Three strictly correlated electrons in a nanocrystal of 12 cubes

In continuous space, the density ρ is constant on unit cubes, listed with their lowest corners: A (0,0,0) 0.1, B (1,0,0) 0.15, C (0,1,0) 0.3, D (1,1,0) 0.4, E (0,2,0) 0.2, F (1,2,0) 0.3, G (0,1,1) 0.35, H (1,1,1) 0.45, J (0,2,1) 0.25, K (1,2,1) 0.3, L (2,2,1) 0.1, M (1,1,2) 0.1. Pairs at distance d repel with w = 1/d. V is the least mean repulsion of any plan, a joint distribution of the 3 positions with density ρ.

Bounds on V are rounded outwards (lower ones down, upper ones up). Gaps come from the printed numbers.

With ∫rρ = (3.4, 5.4, 3.15) and ∫r²ρ = 20.60, the mean d² of a pair is at most (20.60 − 50.64/3) = 3.72, which would need a fixed centre of mass. As w is falling and convex in d², V ≥ 1.555.

A plan on cell centres becomes a continuous one, with the same distances, when all particles slide together across their cells. This one gives V ≤ 1.913:
probability | cells | d² | repulsion, rounded
0.1 | AEH | 4, 3, 3 | 0.500 + 0.577 + 0.577 = 1.654
0.05 | BEK | 5, 5, 2 | 0.447 + 0.447 + 0.707 = 1.601
0.1 | BFG | 4, 3, 3 | 0.500 + 0.577 + 0.577 = 1.654
0.2 | CFH | 2, 2, 2 | 0.707 + 0.707 + 0.707 = 2.121
0.1 | CHJ | 2, 2, 2 | 0.707 + 0.707 + 0.707 = 2.121
0.25 | DGK | 2, 2, 2 | 0.707 + 0.707 + 0.707 = 2.121
0.05 | DJL | 3, 3, 4 | 0.577 + 0.577 + 0.500 = 1.654
0.1 | DJM | 3, 4, 3 | 0.577 + 0.500 + 0.577 = 1.654
0.05 | EHL | 3, 5, 2 | 0.577 + 0.447 + 0.707 = 1.731

For a lower bound, take any plan and round each coordinate up or down at random, independently and without bias, to a mesh of spacing h. That adds a variance of h²/6 on average, so if w″ ≤ κ the repulsion rises by at most κh²/6 for each pair and axis, or 3κh²/2 in all. Lowering 1/d to (3c² − d²)/(2c³) for d < c makes κ = 2/c³. Whatever the plan, each cell's weight goes equally to its corners, giving node occupations m. So for any potential u on the nodes, the rounded plan costs at least the mesh bound, Σmu + min(repulsion − Σu), minimized over all their configurations. For h = 1 and c = 2.1, with an optimal u rounded:
y = 0, z = 0, x = 0, 1, 2: m = 0.0125, 0.03125, 0.01875; u = 0, 0.086, 0.015
y = 1, z = 0, x = 0, 1, 2: m = 0.05, 0.11875, 0.06875; u = 0.162, 0.33, 0.24
y = 2, z = 0, x = 0, 1, 2: m = 0.0625, 0.15, 0.0875; u = 0.24, 0.423, 0.33
y = 3, z = 0, x = 0, 1, 2: m = 0.025, 0.0625, 0.0375; u = 0.126, 0.24, 0.162
y = 0, z = 1, x = 0, 1, 2: m = 0.0125, 0.03125, 0.01875; u = 0.059, 0.195, 0.093
y = 1, z = 1, x = 0, 1, 2: m = 0.09375, 0.21875, 0.125; u = 0.303, 0.486, 0.393
y = 2, z = 1, x = 0, 1, 2, 3: m = 0.1375, 0.31875, 0.19375, 0.0125; u = 0.381, 0.6, 0.486, 0.195
y = 3, z = 1, x = 0, 1, 2, 3: m = 0.05625, 0.13125, 0.0875, 0.0125; u = 0.213, 0.381, 0.303, 0.059
y = 1, z = 2, x = 0, 1, 2: m = 0.04375, 0.1125, 0.06875; u = 0.198, 0.366, 0.276
y = 2, z = 2, x = 0, 1, 2, 3: m = 0.075, 0.18125, 0.11875, 0.0125; u = 0.276, 0.459, 0.366, 0.093
y = 3, z = 2, x = 0, 1, 2, 3: m = 0.03125, 0.06875, 0.05, 0.0125; u = 0.135, 0.276, 0.198, 0
y = 1, z = 3, x = 1, 2: m = 0.0125, 0.0125; u = 0.085, 0.015
y = 2, z = 3, x = 1, 2: m = 0.0125, 0.0125; u = 0.153, 0.085
Rounded down, Σmu is 1.0748 and the minimum is 0.3156, with particles at (1, 1, 0), (1, 3, 1) and (2, 1, 2).

Finer meshes, with upper bounds from sliding plans across cells of side h (the best of which stands for V in gap/V), give
h | nodes | c | mesh bound | 3κh²/2, rounded up | V ≥ | V ≤ | gap/V | time
1 | 41 | 2.1 | 1.390 | 0.324 | 1.066 | 1.913 | 50% | 0.02 s
1/2 | 191 | 1.8 | 1.565 | 0.129 | 1.436 | 1.720 | 17% | 0.5 s
1/3 | 523 | 1.7 | 1.608 | 0.068 | 1.540 | 1.691 | 8.9% | 9 s
None of these lower bounds beats the first one, from the moments.

Averages over the finest plan (uncertified):
one electron in | the others' centre | nearest neighbour
A, around (0.5, 0.5, 0.5) | (1.2, 2.1, 1.2) | 1.9
B, around (1.5, 0.5, 0.5) | (1.1, 2.2, 1.1) | 1.8
C, around (0.5, 1.5, 0.5) | (1.5, 2.0, 1.3) | 1.6
D, around (1.5, 1.5, 0.5) | (0.9, 2.0, 1.4) | 1.6
E, around (0.5, 2.5, 0.5) | (1.4, 1.5, 1.3) | 1.6
F, around (1.5, 2.5, 0.5) | (0.9, 1.4, 1.3) | 1.6
G, around (0.5, 1.5, 1.5) | (1.5, 1.9, 0.8) | 1.6
H, around (1.5, 1.5, 1.5) | (0.9, 2.0, 0.7) | 1.6
J, around (0.5, 2.5, 1.5) | (1.3, 1.5, 0.8) | 1.6
K, around (1.5, 2.5, 1.5) | (1.0, 1.4, 0.8) | 1.6
L, around (2.5, 2.5, 1.5) | (0.8, 1.7, 0.9) | 1.9
M, around (1.5, 1.5, 2.5) | (1.0, 1.9, 0.7) | 1.8